Concavity between exact solutions for a sextic potential in two dimensions

(a) A particle in two dimensions has H = −∇² + V with V = 4r⁶ + 8r⁴ − 28r²/3 (ħ²/2m = 1). E₀ is its lowest energy. Enclose E₀ using nearby potentials whose lowest states are known in closed form.
(b) A particle in two dimensions has H = −∇² + V with V = 4r⁶ + 8r⁴ − 40r²/3 (ħ²/2m = 1). E₀ is its lowest energy with angular momentum ℓ = 1. The rest is as in (a).
(c) A particle in two dimensions has H = −∇² + V with V = 4r⁶ + 8r⁴ − 52r²/3 (ħ²/2m = 1). E₀ is its lowest energy with angular momentum ℓ = 2. The rest is as in (a).

Bounds, including those on roots, are rounded outwards (lower ones down, upper ones up). Gaps and percentages come from the rounded numbers as printed.

(a) The ground state has no node, so work among radial states. Here ∇²ψ = ψ″ + ψ′/r, with weight r.

Let λ be the coefficient of r² in V, here −28/3. The lowest level E(λ) is a minimum of linear functions, so it is concave. With φ = e^(−r⁴/2 − r²),
  Hφ = [(λ + 4)r² + 4]φ
  H(r²φ) = [(λ + 12)r⁴ + 12r² − 4]φ
  H(r⁴φ) = [(λ + 20)r⁶ + 20r⁴ − 16r²]φ
At λ = −8N − 4, H keeps polynomials of degree N in r², times φ. The N + 1 eigenfunctions so found have at most N nodes, so they are the lowest.

N = 0, λ = −4: E = 4.

N = 1, λ = −12: the matrix [[4, −4], [−8, 12]] has the characteristic polynomial E² − 16E + 16, with lowest root 8 − 4√3, between 1.0717 and 1.0718.

N = 2, λ = −20: the matrix [[4, −4, 0], [−16, 12, −16], [0, −8, 20]] has the characteristic polynomial E³ − 36E² + 176E + 832, with lowest root between −2.8865 and −2.8864.

The chord from N = 0 to 1 lies under the curve, so E₀ ≥ (1/3)(4) + (2/3)(1.0717) ≥ 2.0478. The chord from N = 2 to 1, continued, lies over it: E₀ ≤ (4/3)(1.0718) − (1/3)(−2.8865) ≤ 2.3913.

A trial state does better. Take ψ = (1 + 5r²/2)φ with φ = e^(−5r²/2), so that ψ′/φ = −25r³/2. Averaging over the normalized φ², ⟨rⁿ⁺²⟩/⟨rⁿ⟩ = (n + 2)/10, so ⟨r²⟩ = 1/5, ⟨r⁴⟩ = 2/25, ⟨r⁶⟩ = 6/125, ⟨r⁸⟩ = 24/625 and ⟨r¹⁰⟩ = 24/625. Then
  norm = ⟨25r⁴/4 + 5r² + 1⟩ = 1/2 + 1 + 1 = 5/2
  kinetic = ⟨625r⁶/4⟩ = 15/2
  potential = ⟨25r¹⁰ + 70r⁸ − 43r⁶/3 − 116r⁴/3 − 28r²/3⟩ = 24/25 + 336/125 − 86/125 − 232/75 − 28/15 = −2
and E₀ ≤ (15/2 − 2)/(5/2) = 11/5 = 2.2.

So 2.0478 ≤ E₀ ≤ 2.2000, a gap of 3.5% of the zero-point energy (4.36). Numerically (uncertified) E₀ ≈ 2.13994. On the same scale the lower bound misses it by 2.1%, and the upper bounds 2.3913 and 2.2000 by 5.8% and 1.4%.

(b) Writing ψ = re^(iθ)f(r) makes f a radial function in 4 dimensions, with ∇²f = f″ + 3f′/r and weight r³.

Let λ be the coefficient of r² in V, here −40/3. With φ = e^(−r⁴/2 − r²),
  Hφ = [(λ + 8)r² + 8]φ
  H(r²φ) = [(λ + 16)r⁴ + 16r² − 8]φ
  H(r⁴φ) = [(λ + 24)r⁶ + 24r⁴ − 24r²]φ
At λ = −8N − 8, H keeps polynomials of degree N in r², times φ.

N = 0, λ = −8: E = 8.

N = 1, λ = −16: the matrix [[8, −8], [−8, 16]] has the characteristic polynomial E² − 24E + 64, with lowest root 12 − 4√5, between 3.0557 and 3.0558.

N = 2, λ = −24: the matrix [[8, −8, 0], [−16, 16, −24], [0, −8, 24]] has the characteristic polynomial E³ − 48E² + 384E + 1536, with lowest root between −2.8918 and −2.8917.

The chord from N = 0 to 1 lies under the curve, so E₀ ≥ (1/3)(8) + (2/3)(3.0557) ≥ 4.7038. The chord from N = 2 to 1, continued, lies over it: E₀ ≤ (4/3)(3.0558) − (1/3)(−2.8918) ≤ 5.0384.

A trial state does better. Take f = (1 + 3r²)φ with φ = e^(−5r²/2), so that f′/φ = r − 15r³. Averaging over the normalized φ², ⟨rⁿ⁺²⟩/⟨rⁿ⟩ = (n + 4)/10, so ⟨r²⟩ = 2/5, ⟨r⁴⟩ = 6/25, ⟨r⁶⟩ = 24/125, ⟨r⁸⟩ = 24/125 and ⟨r¹⁰⟩ = 144/625. Then
  norm = ⟨9r⁴ + 6r² + 1⟩ = 54/25 + 12/5 + 1 = 139/25
  kinetic = ⟨225r⁶ − 30r⁴ + r²⟩ = 216/5 − 36/5 + 2/5 = 182/5
  potential = ⟨36r¹⁰ + 96r⁸ − 68r⁶ − 72r⁴ − 40r²/3⟩ = 5184/625 + 2304/125 − 1632/125 − 432/25 − 16/3 = −16768/1875
and E₀ ≤ (182/5 − 16768/1875)/(139/25) = 51482/10425 < 4.9384.

So 4.7038 ≤ E₀ ≤ 4.9384, a gap of 2.6% of the height above the bottom of the well (9.07). Numerically (uncertified) E₀ ≈ 4.80379. On the same scale the lower bound misses it by 1.1%, and the upper bounds 5.0384 and 4.9384 by 2.6% and 1.5%.

(c) Writing ψ = r²e^(2iθ)f(r) makes f a radial function in 6 dimensions, with ∇²f = f″ + 5f′/r and weight r⁵.

Let λ be the coefficient of r² in V, here −52/3. With φ = e^(−r⁴/2 − r²),
  Hφ = [(λ + 12)r² + 12]φ
  H(r²φ) = [(λ + 20)r⁴ + 20r² − 12]φ
  H(r⁴φ) = [(λ + 28)r⁶ + 28r⁴ − 32r²]φ
At λ = −8N − 12, H keeps polynomials of degree N in r², times φ.

N = 0, λ = −12: E = 12.

N = 1, λ = −20: the matrix [[12, −12], [−8, 20]] has the characteristic polynomial E² − 32E + 144, with lowest root 16 − 4√7, between 5.4169 and 5.417.

N = 2, λ = −28: the matrix [[12, −12, 0], [−16, 20, −32], [0, −8, 28]] has the characteristic polynomial E³ − 60E² + 688E + 1728, with lowest root between −2.1098 and −2.1097.

The chord from N = 0 to 1 lies under the curve, so E₀ ≥ (1/3)(12) + (2/3)(5.4169) ≥ 7.6112. The chord from N = 2 to 1, continued, lies over it: E₀ ≤ (4/3)(5.417) − (1/3)(−2.1098) ≤ 7.926.

A trial state does better. Take f = (1 + 11r²/2)φ with φ = e^(−11r²/4), so that f′/φ = 11r/2 − 121r³/4. Averaging over the normalized φ², ⟨rⁿ⁺²⟩/⟨rⁿ⟩ = (n + 6)/11, so ⟨r²⟩ = 6/11, ⟨r⁴⟩ = 48/121, ⟨r⁶⟩ = 480/1331, ⟨r⁸⟩ = 5760/14641 and ⟨r¹⁰⟩ = 80640/161051. Then
  norm = ⟨121r⁴/4 + 11r² + 1⟩ = 12 + 6 + 1 = 19
  kinetic = ⟨14641r⁶/16 − 1331r⁴/4 + 121r²/4⟩ = 330 − 132 + 33/2 = 429/2
  potential = ⟨121r¹⁰ + 286r⁸ − 1297r⁶/3 − 548r⁴/3 − 52r²/3⟩ = 80640/1331 + 149760/1331 − 207520/1331 − 8768/121 − 104/11 = −712/11
and E₀ ≤ (429/2 − 712/11)/19 = 3295/418 < 7.8828.

So 7.6112 ≤ E₀ ≤ 7.8828, a gap of 1.9% of the height above the bottom of the well (14.6). Numerically (uncertified) E₀ ≈ 7.70929. On the same scale the lower bound misses it by 0.67%, and the upper bounds 7.9260 and 7.8828 by 1.5% and 1.2%.